Heat-bath dynamics of an Ising chain with a three-spin coupling

Each site of an infinite chain has a spin + or −. A configuration's weight has a factor 3/2 for each triple of consecutive spins whose product is +, 1/2 for each pair of equal neighbours and 1/2 for each + spin. At rate 1 each site is redrawn given all the others. Bound the generator's gap Δ in equilibrium.

All bounds are rounded outwards (lower ones down, upper ones up), and net rates are rounded down. The percentage width comes from the printed bounds.

Minus the generator is H = Σhᵢ, with projectors hᵢ = 1 − (conditional average over site i). In each context, with a dot for that site, the odds of +:− are
27:64 in ++·++
3:16 in ++·+− −+·++
1:3 in ++·−+ +−·++ −+·−− −−·+−
3:4 in ++·−− −−·++
4:27 in +−·+− −+·−+
4:3 in +−·−+
3:1 in +−·−− −−·−+
1:12 in −+·+−
27:4 in −−·−−

Path coupling gives Δ ≥ κ if a one-site difference between two copies always heals faster, by κ, than it spreads. It spreads to a neighbour at the difference of that neighbour's two flip rates. The worst contexts, one for each net rate:
context | healing rate | spreading rates at offsets −2,−1,1,2 | net
++−+·−−++ | 1 | 240/1729, 77/124, 9/28, 5/28 | −0.260
++−−·+−−− | 1 | 5/28, 9/28, 77/124, 5/28 | −65/217
−+−−·−−+− | 1 | 15/124, 77/124, 77/124, 15/124 | −15/31
++−−·−−+− | 1 | 5/28, 77/124, 77/124, 15/124 | −235/434
++−−·−−++ | 1 | 5/28, 77/124, 77/124, 5/28 | −130/217
So it fails.

H² is H plus anticommutators, and only nearby ones can be negative. They obey {hᵢ,hⱼ} ≥ −c(hᵢ + hⱼ), with c the largest canonical correlation below 1 between the two sites, given the rest. The leading cases at each distance, one for each nonzero value:
context | joint weights | c²
++··++ | [[27,64], [64,192]] | 1088²/(91·256·91·256) = 289/132496
++··+− | [[27,144], [64,432]] | 2448²/(171·496·91·576) = 289/214396
++··−+ | [[3,9], [16,12]] | 108²/(12·28·19·21) = 81/931
+−··+− | [[1,12], [3,9]] | 27²/(13·12·4·21) = 81/1456
+−··−+ | [[4,27], [27,9]] | 693²/(31·36·31·36) = 5929/15376
−+··+− | [[3,16], [16,108]] | 68²/(19·124·19·124) = 289/346921
++·+·++ | [[81,192], [192,1024]] | 46080²/(273·1216·273·1216) = 0.0193
++·+·−+ | [[27,81], [64,432]] | 6480²/(108·496·91·513) = 0.0168
++·+·−− | [[27,36], [64,192]] | 2880²/(63·256·91·228) = 0.0248
++·−·++ | [[1,3], [3,4]] | 5²/(4·7·4·7) = 25/784
++·−·+− | [[4,27], [12,36]] | 180²/(31·48·16·63) = 75/3472
+−·+·−+ | [[4,12], [12,81]] | 180²/(16·93·16·93) = 0.0146
−+·+·−− | [[3,4], [16,48]] | 80²/(7·64·19·52) = 25/1729
So c ≤ 77/124 and 5/28 at distances 1 and 2: H² ≥ (1 − 2Σc)H has coefficient −0.599 and fails.

The transfer matrix on ++, +−, −+, −− is [[3,8,0,0], [0,0,4,6], [2,12,0,0], [0,0,6,4]]/8. From 256x⁴ − 224x³ − 144x² − 80x + 25 = 0 its top eigenvalue is 1.400, with left vector (1, 5.107, 4.102, 4.254) and right (1, 1.025, 1.277, 1.064). Unrounded, these give P(+++) = 0.0167, P(++−) = 0.0458, P(+−+) = 0.1455, P(+−−) = 0.1818, P(−++) = 0.0458, P(−+−) = 0.2816, P(−−+) = 0.1818, P(−−−) = 0.1010.

Upper bounds. A test function Σₓe^(ikx)uₓ gives Δ ≤ f/S, its Dirichlet form over its variance, per site. Below, [w] is 1 where the string w occurs and 0 elsewhere. For u = spin at k = π, f sums probability × rate × |change|² over one direction of each move that contributes: ++(−→+)++ 0.002845 × 27/91 × 4; ++(−→+)+− 0.01750 × 3/19 × 4; ++(−→+)−+ 0.01634 × 1/4 × 4; ++(−→+)−− 0.009076 × 3/7 × 4; −+(−→+)++ 0.01750 × 3/19 × 4; −+(−→+)+− 0.1077 × 1/13 × 4; −+(−→+)−+ 0.1006 × 4/31 × 4; −+(−→+)−− 0.05584 × 1/4 × 4; +−(−→+)++ 0.01634 × 1/4 × 4; +−(−→+)+− 0.1006 × 4/31 × 4; +−(−→+)−+ 0.04174 × 4/7 × 4; +−(−→+)−− 0.02318 × 3/4 × 4; −−(−→+)++ 0.009076 × 3/7 × 4; −−(−→+)+− 0.05584 × 1/4 × 4; −−(−→+)−+ 0.02318 × 3/4 × 4; −−(−→+)−− 0.01287 × 27/31 × 4. S is the Fourier sum of the covariances at all distances, and both come from unrounded values. The best few distinct bounds from each length of string, with k the best multiple of π/2 or π/3 for each u:
u | mean | covariance at distance 0, 1, … | k | S | f | Δ ≤
spin | −0.220 | 0.951, −0.358, 0.0411 | π | 1.60 | 0.617 | 0.386
[+−] | 0.327 | 0.220, −0.107, 0.0180 | π | 0.43517 | 0.22413 | 0.516
[−−] | 0.283 | 0.203, 0.0210, −0.0439 | 2π/3 | 0.274 | 0.140 | 0.511
[+−−] | 0.182 | 0.149, −0.0331, −0.0331 | 2π/3 | 0.2706 | 0.1749 | 0.647
[−+−] | 0.282 | 0.202, −0.0793, 0.0284 | π | 0.38393 | 0.16236 | 0.423
[+−−+] | 0.117 | 0.103, −0.0137, −0.0137, 0.0222 | 2π/3 | 0.1856 | 0.1031 | 0.556
Optimizing u on 3, 4, 5, 7, 9 sites (4, 8, 16, 64, 256 parameters, 0.6 s) gives Δ ≤ 0.3464, 0.3442, 0.3440, 0.3439, 0.3439 at k = 19π/24.

Lower bounds. Let εₘ be the least nonzero level of m consecutive terms with the worst fixed boundary. Terms more than 2 apart commute, so their products are ≥ 0, and ‖h‖ ≤ 1. Squaring the block and adding its translates, as Knabe did, then gives Δ ≥ (mεₘ − 2²)/(m − 2), which no length below makes positive. A semidefinite program also finds a γ for which H² − γH splits into positive m-term pieces and positive distant products, so Δ ≥ γ.
m | largest matrix | εₘ ≥ | that boundary | unknowns in the program | γ | seconds
3 | 8 | 0.3281 | +−…−+ | 96 | 0.320 | 0.09
4 | 16 | 0.3405 | +−…−+ | 448 | 0.3375 | 0.2
5 | 32 | 0.3450 | +−…−+ | 1920 | 0.3421 | 2
6 | 64 | 0.3461 | +−…−+ | – | not run | 0.04
7 | 128 | 0.3402 | +−…−+ | – | not run | 0.1
8 | 256 | 0.3393 | +−…−+ | – | not run | 0.4

So 0.3421 ≤ Δ ≤ 0.3439, a width of 0.52% of the upper bound.